Four estimates tested against bounds for the spin-1/2 XXZ model on a graph of seven sites and 14 bonds

The bonds ⟨ij⟩ are 1–2, 2–3, 2–4, 2–5, 2–6, 2–7, 3–4, 3–6, 3–7, 4–5, 4–7, 5–6, 5–7, 6–7. H = Σ J [Δ SᵢᶻSⱼᶻ − SᵢˣSⱼˣ − SᵢʸSⱼʸ], in the sector whose total Sᶻ is N below its maximum. On which side of the lowest eigenvalue E₀ do the usual estimates from three moments of a state φ fall?
  (a) N = 2; J = 4; Δ = 1; φ is built from a configuration of lowest energy
  (b) N = 2; J = 4; Δ = −1/2; φ is built from a configuration of lowest energy

Bounds are rounded outwards (lower ones down, upper ones up), while estimates and Ritz values are rounded to the nearest. Percentages come from the rounded numbers as printed.

(a) No off-diagonal element is positive, so by Perron–Frobenius some ground state is nonnegative and has every symmetry. Up to the site permutations (3 4 5 6) and (3 5), the amplitudes (with their weights) are ψ₁ on ↓↓↑↑↑↑↑ (1), ψ₂ on ↓↑↓↑↑↑↑ (4), ψ₃ on ↓↑↑↑↑↑↓ (1), ψ₄ on ↑↓↓↑↑↑↑ (4), ψ₅ on ↑↓↑↑↑↑↓ (1), ψ₆ on ↑↑↓↓↑↑↑ (4), ψ₇ on ↑↑↓↑↓↑↑ (2), ψ₈ on ↑↑↓↑↑↑↓ (4). The weight w counts the configurations that share an amplitude. H is symmetric for the squared norm Σ wψ², and ⟨H⟩ = Σ wψ(Hψ)/Σ wψ². On the amplitudes, H acts as
  (Hψ)₁ = 4ψ₁ − 8ψ₂ − 2ψ₃
  (Hψ)₂ = −2ψ₁ − 2ψ₃ − 2ψ₄
  (Hψ)₃ = −2ψ₁ − 8ψ₂ + 2ψ₃ − 2ψ₅
  (Hψ)₄ = −2ψ₂ − 6ψ₄ − 2ψ₅ − 4ψ₆ − 2ψ₇ − 2ψ₈
  (Hψ)₅ = −2ψ₃ − 8ψ₄ − 4ψ₅ − 8ψ₈
  (Hψ)₆ = −4ψ₄ + 2ψ₆ − 4ψ₇ − 4ψ₈
  (Hψ)₇ = −4ψ₄ − 8ψ₆ − 2ψ₇ − 4ψ₈
  (Hψ)₈ = −2ψ₄ − 2ψ₅ − 4ψ₆ − 2ψ₇ − 4ψ₈

φ = (0, 0, 0, 0, 1, 0, 0, 0) has Hφ = (0, 0, −2, −2, −4, 0, 0, −2) and H²φ = (4, 8, 4, 24, 52, 16, 16, 20). Its means of H, H² and H³ are −4, 52, −568, so its energy is η = −4, with variance σ² = 36 and third central moment κ = −72. In the span of φ and Hφ, the Ritz values are η + y ± √(y² + σ²) with y = κ/(2σ²), here −5 ± √(1 + 36) ≈ −11.083, 1.083, and φ's squared overlap with the lower state is p = [1 + y/√(y² + σ²)]/2 ≈ 0.418.

For any positive ψ, the lowest level is a weighted average of the entry-by-entry ratios Hψ/ψ, as the overlap of ψ with that nonnegative ground state shows. So the least ratio is a lower bound (Barta), while ⟨H⟩ is an upper bound. ψ = (4, 7, 10, 34, 46, 22, 32, 28) gives Hψ = (−60, −96, −136, −518, −700, −332, −488, −424), with ratios of about −15, −13.71, −13.6, −15.24, −15.22, −15.09, −15.25, −15.14. The least gives E₀ ≥ −61/4 = −15.25, and ⟨H⟩ = (−240 − 2688 − 1360 − 70448 − 32200 − 29216 − 31232 − 47488)/(16 + 196 + 100 + 4624 + 2116 + 1936 + 2048 + 3136) ≤ −15.1617.

Hence −15.25 ≤ E₀ ≤ −15.1617, a gap of 0.79% of the trial energy's depth below the best unsymmetrized configuration (at −4). Numerically (uncertified) E₀ ≈ −15.1661, so the lower bound has 95% of the slack.

Set against that enclosure, the estimates from φ (with the Ritz values and p unrounded) are
  Weinstein, η − σ: −10.000, above E₀
  Temple, η − σ²/(β − η) with the upper Ritz value for β: −11.083, above E₀
  Davidson, which multiplies the lower Ritz value's gain on η by 2 − p: −15.206, undecided
  connected moments, η − σ⁴/κ: 14.000, above E₀
Temple's formula has returned the lower Ritz value, an upper bound: it needs a β that is at most the second level. Weinstein's interval η ± σ always holds some level, but here not the lowest.

(b) Now
  (Hψ)₁ = −2ψ₁ − 8ψ₂ − 2ψ₃
  (Hψ)₂ = −2ψ₁ − 6ψ₂ − 2ψ₃ − 2ψ₄
  (Hψ)₃ = −2ψ₁ − 8ψ₂ − ψ₃ − 2ψ₅
  (Hψ)₄ = −2ψ₂ − 3ψ₄ − 2ψ₅ − 4ψ₆ − 2ψ₇ − 2ψ₈
  (Hψ)₅ = −2ψ₃ − 8ψ₄ + 2ψ₅ − 8ψ₈
  (Hψ)₆ = −4ψ₄ − ψ₆ − 4ψ₇ − 4ψ₈
  (Hψ)₇ = −4ψ₄ − 8ψ₆ + ψ₇ − 4ψ₈
  (Hψ)₈ = −2ψ₄ − 2ψ₅ − 4ψ₆ − 2ψ₇ − 4ψ₈

φ = (1, 0, 0, 0, 0, 0, 0, 0) has Hφ = (−2, −2, −2, 0, 0, 0, 0, 0) and H²φ = (24, 20, 22, 4, 4, 0, 0, 0). Its means of H, H² and H³ are −2, 24, −252, so η = −2, with σ² = 20 and κ = −124. The Ritz values are −51/10 ± √(961/100 + 20) ≈ −10.542, 0.342, and p ≈ 0.215.

ψ = (13, 15, 17, 30, 33, 28, 31, 30) gives Hψ = (−180, −210, −229, −420, −448, −392, −433, −420), with ratios of about −13.85, −14, −13.47, −14, −13.58, −14, −13.97, −14. The least gives E₀ ≥ −14, and ⟨H⟩ = (−2340 − 12600 − 3893 − 50400 − 14784 − 43904 − 26846 − 50400)/(169 + 900 + 289 + 3600 + 1089 + 3136 + 1922 + 3600) ≤ −13.9521.

Hence −14 ≤ E₀ ≤ −13.9521, a gap of 0.40% of the trial energy's depth below the best unsymmetrized configuration (at −2). Numerically E₀ ≈ −13.9536, so the lower bound has 97% of the slack.

Set against that enclosure, the estimates from φ (with the Ritz values and p unrounded) are
  Weinstein: −6.472, above E₀
  Temple: −10.542, above E₀
  Davidson: −17.245, below E₀
  connected moments: 1.226, above E₀